Certifying the spin gap of a C₁₂H₁₂ non-Kekulé diradical with one heptagon in the Hubbard model

The molecule is C₁₂H₁₂, with the SMILES [CH2]C([CH2])=CC=C1C=CC=CC=C1. Its 12 carbons, numbered in that order, have one π orbital each, and the 12 bonds are 1–2–3, 4–5–…–12, 2–4 and 6–12. The Hamiltonian is H = −t Σ hᵢⱼ + U Σ nᵢ↑nᵢ↓, where hᵢⱼ = Σσ (c†ᵢσ cⱼσ + h.c.) hops along a bond. Here t = 1 and U = 4, so energies are in units of t.

For 12 π electrons in this finite lattice model, E(S) is the lowest energy with total spin S. Which spin lies lowest, and by how much?

Bounds are rounded outwards (lower ones down, upper ones up). Gaps and ratios come from the rounded numbers.

The Hückel levels are −2.156, −1.836, −1.437, −1.247, −0.672, 0, 0.299, 0.445, 0.953, 1.755, 1.802 and 2.094, so 12 free electrons close a shell below a gap of 0.299. Atom by atom, the frontier orbitals are (0.71, 0, −0.71, 0, 0, 0, 0, 0, 0, 0, 0, 0) at 0 and (0.24, −0.07, 0.24, −0.47, 0.21, 0.40, −0.17, −0.35, 0.27, 0.27, −0.35, −0.17) at 0.299. The odd ring on atoms 6, 7, 8, 9, 10, 11 and 12 puts the graph outside Lieb's theorem. The table has the first four of the seven possible spins.

S | multiplets | free electrons | E(S) ≤ (Lanczos vector)
0 | 226,512 | −14.70 | −6.497
1 | 382,239 | −14.40 | −6.555
2 | 196,625 | −13.28 | −6.041
3 | 44,044 | −11.08 | −5.025

The trial states suggest Δ = E(0) − E(1) ≈ 0.058, but a positive lower bound on Δ needs a lower bound on E(0) above −6.555. We minimize ⟨H⟩ over moments for which ⟨A†B⟩ is a positive semidefinite matrix, and verify the dual solution in interval arithmetic. The sector enters as ⟨A†Z⟩ = 0 for Z = Σnᵢ − 12 and the total Sᶻ − S and S⁺, which annihilate a multiplet's top state. Moments are averaged over the four permutations of the atoms that preserve H. Rung 0 draws A and B from 1, cᵢσ, nᵢ, nᵢ↑nᵢ↓, cᵢ↑cᵢ↓ and the spins Sᵢ, and each later rung adds a family, all together with adjoints, spin-rotated images and i ↔ j.

rung | added | moments | seconds | E(0) ≥ | E(1) ≥ | Δ ≥ | Δ ≤
0 | – | 257 and 467 | 0.7 | −14.331 | −14.329 | −7.776 | 7.832
1 | nᵢ↓cᵢ↑ on the 12 atoms | 358 and 669 | 1.1 | −7.941 | −7.653 | −1.386 | 1.156
2 | Sᶻᵢcⱼ↑ + S⁻ᵢcⱼ↓ on the 12 bonds | 705 and 1386 | 3.9 | −7.226 | −7.085 | −0.671 | 0.588
3 | Sᶻᵢcₖ↑ + S⁻ᵢcₖ↓ on the 14 pairs i, k two bonds apart | 1334 and 2767 | 20 | −6.965 | −6.915 | −0.410 | 0.418
4 | c†ⱼ↓cᵢ↑cᵢ↓ on the 12 bonds | 2061 and 4269 | 56 | −6.960 | −6.906 | −0.405 | 0.409

No rung proves Δ > 0: the last leaves 0.463 between the bounds on E(0), which is 8.0 times the expected gap. The differences of each rung's two lower bounds, −0.288, −0.141, −0.050 and −0.054 from rung 1 on, are only estimates, and rungs 1, 2, 3 and 4 have the sign opposite to the trial states'.

Fixing Sᶻ = 0 alone could never prove this order, since the triplet has such a component too. At rung 2 the bound with no condition on the spin is −7.245, against −7.226 for S = 0.

Some uncertified moments at rung 4, beside the symmetry-averaged trial states', are:

moment | S = 0, optimum | S = 0, trial | S = 1, optimum | S = 1, trial
⟨Sᶻ₁⟩ | 0.000 | 0.000 | 0.327 | 0.354
⟨Sᶻ₂⟩ | 0.000 | 0.000 | −0.105 | −0.147
⟨Sᶻ₄⟩ | 0.000 | 0.000 | 0.118 | 0.226
⟨Sᶻ₅⟩ | 0.000 | 0.000 | −0.034 | −0.130
⟨Sᶻ₆⟩ | 0.000 | 0.000 | 0.054 | 0.197
⟨Sᶻ₇⟩ | 0.000 | 0.000 | 0.059 | −0.077
⟨Sᶻ₈⟩ | 0.000 | 0.000 | 0.045 | 0.129
⟨Sᶻ₉⟩ | 0.000 | 0.000 | 0.052 | 0.021
⟨h₁₂⟩ | 0.950 | 0.980 | 0.940 | 0.961
⟨h₂₄⟩ | 0.787 | 0.693 | 0.789 | 0.742
⟨h₄₅⟩ | 1.156 | 1.214 | 1.122 | 1.065
⟨h₅₆⟩ | 0.861 | 0.727 | 0.883 | 0.926
⟨h₆₇⟩ | 0.857 | 0.932 | 0.850 | 0.732
⟨h₇₈⟩ | 1.067 | 0.747 | 1.051 | 1.202
⟨h₈₉⟩ | 0.909 | 1.217 | 0.924 | 0.671
⟨h₉,₁₀⟩ | 1.040 | 0.606 | 1.023 | 1.243
electrons per orbital at 0.000 | 1.000 | 1.000 | 1.000 | 1.000
electrons per orbital at 0.299 | 0.772 | 0.490 | 0.784 | 0.997
electrons per orbital at 0.445 | 0.578 | 0.976 | 0.603 | 0.403
electrons per orbital at 0.953 | 0.293 | 0.321 | 0.297 | 0.353

For other values of U the first rungs give these lower bounds on Δ.

U | E(1) ≤ | E(0) ≤ | difference | rung 1 | rung 2
1 | −11.779 | −11.769 | 0.010 | −0.451 | −0.207
2 | −9.598 | −9.490 | 0.108 | −0.873 | −0.413
8 | −3.746 | −3.717 | 0.029 | −1.375 | −0.612
16 | −1.952 | −1.937 | 0.015 | −0.908 | −0.363